Exactly solvable pieces for the SU(3) Heisenberg model on the square-hexagon-dodecagon lattice, J = (1, 1, 1)

SU(3) spins, each with three colours, sit on the infinite square-hexagon-dodecagon lattice (4.6.12). Its 2D cell has twelve sites (A1 to A12), and A10(−1,1) is A10 shifted by (−1,1) cells. Each cell's 18 bonds form three symmetry classes:
class 1, J₁ = 1: A1–A4, A2–A3, A5–A6, A7–A9, A8–A11, A10–A12 (making dimers)
class 2, J₂ = 1: A1–A2, A3–A4, A5–A11, A6–A8, A7–A10, A9–A12 (making dimers)
class 3, J₃ = 1: A1–A5, A2–A10(−1,1), A3–A8(0,1), A4–A9, A6–A7, A11–A12(−1,0) (making dimers)
H = Σ J Pᵢⱼ counts each bond once, and Pᵢⱼ swaps two sites' colours. Bound the ground-state energy per site, e.

Decimal bounds are rounded outwards (lower ones down, upper ones up). Gaps and percentages come from the printed numbers.

Let pₖ be the mean of ⟨P⟩ over class k. The classes have 1/2, 1/2 and 1/2 bonds per site, so e = (1/2)p₁ + (1/2)p₂ + (1/2)p₃. An operator inequality on a small piece, averaged over its symmetry copies, constrains p₁, p₂ and p₃ in any state. Minimizing e under such constraints gives a lower bound. A piece's sites are numbered as listed. The sum C of all swaps within a set equals Σ (column − row) over the boxes of its Young diagram, which has at most three rows, and subsets' diagrams combine by the Littlewood–Richardson rule. Diagrams are given by row lengths, in the order of the C terms.

Single bonds allow −1 ≤ p₁, p₂, p₃ ≤ 1, so e ≥ −3/2, with the optimum p = (−1, −1, −1).

Stars.
(a) On the three-arm star {A1, A2, A4, A5}, P₁₂+P₁₃+P₁₄ = C(1…4) − C(2…4) has minimum −2, at [2,1,1] [2,1] (C = −2, 0), and next −1, at [3,1] [3] (C = 2, 3). Its bonds 1–3 (class 1), 1–2 (class 2) and 1–4 (class 3) give p₁ + p₂ + p₃ ≥ −2, which the last optimum's −3 violates.
By (a), e = (1/2)(p₁ + p₂ + p₃) ≥ −1, now at p = (0, −1, −1).

Complete multipartite pieces.
(b) On the square {A1, A3, A2, A4} (opposite corners first), P₁₃+P₁₄+P₂₃+P₂₄ = C(1…4) − C(3,4) − C(1,2) has minimum −2, at [2,1,1] [2] [1,1] (C = −2, 1, −1) and [2,2] [2] [2] (C = 0, 1, 1), up to swapping like groups of sites, and next 0, for example at [2,1,1] [1,1] [1,1] (C = −2, −1, −1). Its bonds 1–4, 2–3 (class 1) and 1–3, 2–4 (class 2) give 2p₁ + 2p₂ ≥ −2, which the last optimum's −2 just meets.
They gain nothing, as p = (0, −1, −1) still satisfies the one inequality kept for these pieces.

Trial states give upper bounds.
A group of n sites, antisymmetrized in n colours, has P = −1 inside. Between groups of n and m sites with s colours in common, ⟨P⟩ = s/(nm).
Colour {A1, A2} with 1,2, {A3, A4} with 1,3, {A5, A6} with 1,3, {A7, A9} with 1,2, {A8, A11} with 1,2 and {A10, A12} with 1,3, and repeat in every cell. Then p₁ = (4 × (−1) + 2 × 1/4)/6 = −7/12, p₂ = (2 × (−1) + 4 × 1/4)/6 = −1/6 and p₃ = 1/4, so e ≤ −1/4 = −0.25.
Colour {A1, A2, A5} with 1,2,3, {A3, A4, A9} with 1,2,3, {A6, A7, A8} with 1,2,3 and {A10, A12, A11(1,0)} with 1,2,3, and repeat in every cell. Then p₁ = (−1 + 5 × 1/3)/6 = 1/9, p₂ = (3 × (−1) + 3 × 1/3)/6 = −1/3 and p₃ = (4 × (−1) + 2 × 1/3)/6 = −5/9, so e ≤ −7/18 < −0.3888.
Random colours have e = 1/2, and the second state gains 8/9 on that.

Each row keeps the pieces above it, except in the last column. Gaps run from the exact fractions above to the −7/18 of the second state, relative to that gain.
pieces added | inequalities kept for these pieces (the strongest for each left side) | e ≥ | gap | e ≥ from these and single bonds
single bonds | 6 | −1.5000 | 125% | −1.5000
stars | 4 | −1.0000 | 69% | −1.0000
complete multipartite pieces | 1 | −1.0000 | 69% | −1.0000
The last column also rests on:
  for complete multipartite pieces, e = (1/2)p₃ + (1/4)(2p₁ + 2p₂) ≥ −1/2 − 1/2 = −1
Of the inequalities kept in all rows together, three aren't printed above, as no bound in the table needs them.

So −1.0000 ≤ e ≤ −0.3888. With e ≤ −7/18, the inequalities above force p₃ ≤ 0.223.

With unweighted pieces alone, the bound depends on the number of colours as follows:
colours | inequalities that decide | e ≥
2 | p₁ + p₂ + p₃ ≥ −1 (three-arm star) | −1/2
3 | p₁ + p₂ + p₃ ≥ −2 (three-arm star) | −1
4, 5, 6 or 8 | p₁ ≥ −1 (bond); p₂ ≥ −1 (bond); p₃ ≥ −1 (bond) | −3/2